A particle in a convex octagon

The vertices are A(0, 0), B(1, 0), C(8, 1), D(8, 2), E(7, 3), F(3, 5), G(2, 5) and H(1, 3). Bound the lowest eigenvalue λ of the continuum −∇² with hard walls.

Bounds are rounded outwards (lower ones down, upper ones up), and mean energies are rounded up. Gaps and errors come from the printed bounds.

Each side has a linear function d that vanishes on it, and a point's distance from it is d/|∇d|.

side | function | length | value at (7/2, 5/2) | length/distance
AB | d₁ = y | 1 | 5/2 | 2/5
BC | d₂ = 7y + 1 − x | 5√2 | 15 | 10/3
CD | d₃ = 8 − x | 1 | 9/2 | 2/9
DE | d₄ = 10 − x − y | √2 | 4 | 1/2
EF | d₅ = 13 − x − 2y | 2√5 | 9/2 | 20/9
FG | d₆ = 5 − y | 1 | 5/2 | 2/5
GH | d₇ = 2x + 1 − y | √5 | 11/2 | 10/11
HA | d₈ = 3x − y | √10 | 8 | 5/4

The area is S = 25.5, the perimeter P = 21.356, and the last column adds up to Q = 9.2369. As 5d₂ + 13d₅ + 9d₇ = 183, the inradius is R ≤ 183/(25√2 + 13√5 + 9√5) ≤ 2.165. With j = 2.4048255… the first zero of J₀, the classical inequalities for convex regions give:

name | inequality | bound
Hersch | λ ≥ (π/2R)² | 0.5264
Makai | λ ≥ (πP/4S)² | 0.4326
Faber–Krahn | λ ≥ πj²/S | 0.7124
Pólya–Szegő | λ ≤ j²Q/2S | 1.048
Pólya | λ ≤ (πP/2S)² | 1.731

Next, |∇ψ|² = (1/11)(∂xψ − 3∂yψ)² + (1/2)(∂xψ)² + (1/22)(3∂xψ + 2∂yψ)². The longest chords in these directions are (17/11)×(1, −3) (between G and (39/11, 4/11)), (23/3)×(1, 0) (between C and (1/3, 1)) and (13/7)×(3, 2) (between A and (39/7, 26/7)). On a chord t×v, the squared derivative along v costs at least π²/t², so λ ≥ π²(11/289 + 9/1058 + 49/3718) ≥ 0.5896.

Barta's bound is the infimum of −∇²φ/φ for a positive φ. With φ = d₁^0.1 d₂^0.9 d₃^0.7 d₅^0.9 d₈ that ratio is

0.09/d₁² + 4.5/d₂² + 0.21/d₃² + 0.45/d₅² − 1.26/(d₁d₂) + 0.36/(d₁d₅) + 0.2/(d₁d₈) − 1.26/(d₂d₃) + 21.06/(d₂d₅) + 18/(d₂d₈) − 1.26/(d₃d₅) + 4.2/(d₃d₈) + 1.8/(d₅d₈).

Exact Bernstein coefficients on 22 triangles show it to be at least 0.621. At (3.5, 2.6), where d = (2.6, 15.7, 4.5, 3.9, 4.3, 2.4, 5.4, 7.9), it is 0.6226. This bound is below Faber–Krahn's.

Crouzeix–Raviart elements prove λ₂ ≥ 1.74, so Temple's bound is mean − variance/(1.74 − mean). The trial states are d₁d₂d₃d₄d₅d₆d₇d₈ times a polynomial. The mean energy and variance below belong to the polynomial that is best for Temple, and Rayleigh's upper bound has its own.

degree | terms | mean | variance | Temple | Rayleigh | gap/Rayleigh | time
0 | 1 | 1.108 | 1.11 | no bound | 1.108 | – | 10 ms
1 | 3 | 1.072 | 0.880 | no bound | 1.036 | – | 9 ms
2 | 6 | 1.0070 | 0.64354 | 0.1290 | 0.9558 | 87% | 20 ms
4 | 15 | 1.0115 | 0.4529 | 0.3898 | 0.9220 | 58% | 20 ms
6 | 28 | 1.0292 | 0.3159 | 0.5847 | 0.9115 | 36% | 30 ms
8 | 45 | 1.0332 | 0.2551 | 0.6722 | 0.9074 | 26% | 80 ms

Lehmann–Goerisch with 1271 quintic finite-element functions gives 0.9032597 ≤ λ ≤ 0.9032599. Measured from the latter, Temple's error at degree 8 is about 56 times Rayleigh's. At H, with 171.9°, ψ grows as r^1.05, but these polynomials as r².